A particle in an octomino

A · · · ·
B · · · ·
C · · · ·
D E F G H

A to H are unit squares. Bound the lowest eigenvalue λ of the continuum −∇² in the lettered region, with ψ = 0 on its walls. Where is the coarse lower bound's slack?

Bounds are rounded outwards (lower ones down, upper ones up). Gaps come from the printed bounds.

Enlarging the region lowers λ, so the enclosing 5×4 box gives λ ≥ π²(1/25 + 1/16) ≥ 1.011. Rounding it into a disc of the same area 8 also lowers it (Faber–Krahn), so λ ≥ 2.4048²π/8 ≥ 2.271. Along a wall-to-wall chord of length ℓ, the kinetic energy is at least π²/ℓ² per unit probability. Summed over the axis-parallel chords through a point, 1/ℓ² is 1/25 + 1/16 = 41/400 in D; 1/25 + 1 = 26/25 in E, F, G and H; 1/16 + 1 = 17/16 in A, B and C. So λ ≥ 41π²/400 ≥ 1.011.

The inscribed 5×1 rectangle DEFGH gives λ ≤ 26π²/25 ≤ 10.27. A better trial state mixes the normalized ground states of two rectangles, each extended by zero: u₁ on DEFGH (5×1, level 10.27) and u₂ on ABCD (1×4, level 10.49). Where they overlap, (∫uᵢuⱼ, ∫∇uᵢ·∇uⱼ) is (0.0418, 0.0424) for u₁u₂. These are rounded to the safe side, and ψ = 10u₁ + 7u₂ has ∫ψ² ≥ 154.852 and ∫|∇ψ|² ≤ 1546.946, so λ ≤ 9.990.

Hersch's method gives each shared edge its own number p, and adds p∫ψ² over that edge to the energy on one side and −p∫ψ² on the other, which changes nothing in total. Each square then separates into intervals with these Robin coefficients at their ends (∞ at walls), and λ is at least the lowest square's level. The table gives each interval's two coefficients and its ground state, with rounded constants and coordinates measured within the square, and adds up the exact levels, each rounded down.

square | x ends: ground state | y ends: ground state | level ≥
A | (∞, ∞): sin(πx) | (−1.4, ∞): sinh(1.14(1−y)) | 9.86 − 1.31 = 8.55
B | (∞, ∞): sin(πx) | (−1.1, 1.4): sinh(1.07(1−y) + 1.0) | 9.86 − 1.14 = 8.72
C | (∞, ∞): sin(πx) | (−1.1, 1.1): exp(−1.1y) | 9.86 − 1.21 = 8.65
D | (∞, 1.1): sin(2.06x) | (∞, 1.1): sin(2.06y) | 4.24 + 4.24 = 8.48
E | (−1.1, 1.1): exp(−1.1x) | (∞, ∞): sin(πy) | −1.21 + 9.86 = 8.65
F | (−1.1, 1.1): exp(−1.1x) | (∞, ∞): sin(πy) | −1.21 + 9.86 = 8.65
G | (−1.1, 1.4): sinh(1.07(1−x) + 1.0) | (∞, ∞): sin(πy) | −1.14 + 9.86 = 8.72
H | (−1.4, ∞): sinh(1.14(1−x)) | (∞, ∞): sin(πy) | −1.31 + 9.86 = 8.55

Hence λ ≥ 8.48, set by D. Subdividing tightens this. Each row below uses the optimal p on its grid for the lower bound, and Rayleigh–Ritz with piecewise biquadratic functions for the upper one. Graded parts grow as 1:3:5:… from both ends.

parts per side | numbers p | functions | lower | upper | gap/upper | time
1 | 7 | 15 | 8.58 | 9.42 | 8.9% | 4 ms
2 equal | 46 | 93 | 8.76 | 9.28 | 5.6% | 8 ms
4 equal | 220 | 441 | 8.97 | 9.21 | 2.6% | 20 ms
8 equal | 952 | 1905 | 9.087 | 9.187 | 1.1% | 70 ms
8 graded | 952 | 1905 | 9.129 | 9.179 | 0.54% | 70 ms
16 graded | 3952 | 7905 | 9.162 | 9.177 | 0.16% | 0.4 s

The certificate's 8.48 closes 90% of the gap between Faber–Krahn's 2.271 and the upper bound 9.177.

With undivided squares, the best p makes all 8 levels equal, and their Lagrange multipliers act as probabilities. On the best trial state the 8 inequalities have a total slack of 9.177 − 8.58 ≈ 0.60. The shares, uncertified, are:

square | multiplier | trial probability | slack
D | 47.2% | 45.8% | 74.0%
E | 23.8% | 22.8% | 12.6%
C | 23.8% | 22.4% | 12.3%
F | 2.5% | 4.2% | 0.6%
B | 2.3% | 3.7% | 0.4%
G | 0.2% | 0.7% | 0.1%
the other two together | 0.2% | 0.4% | <0.1%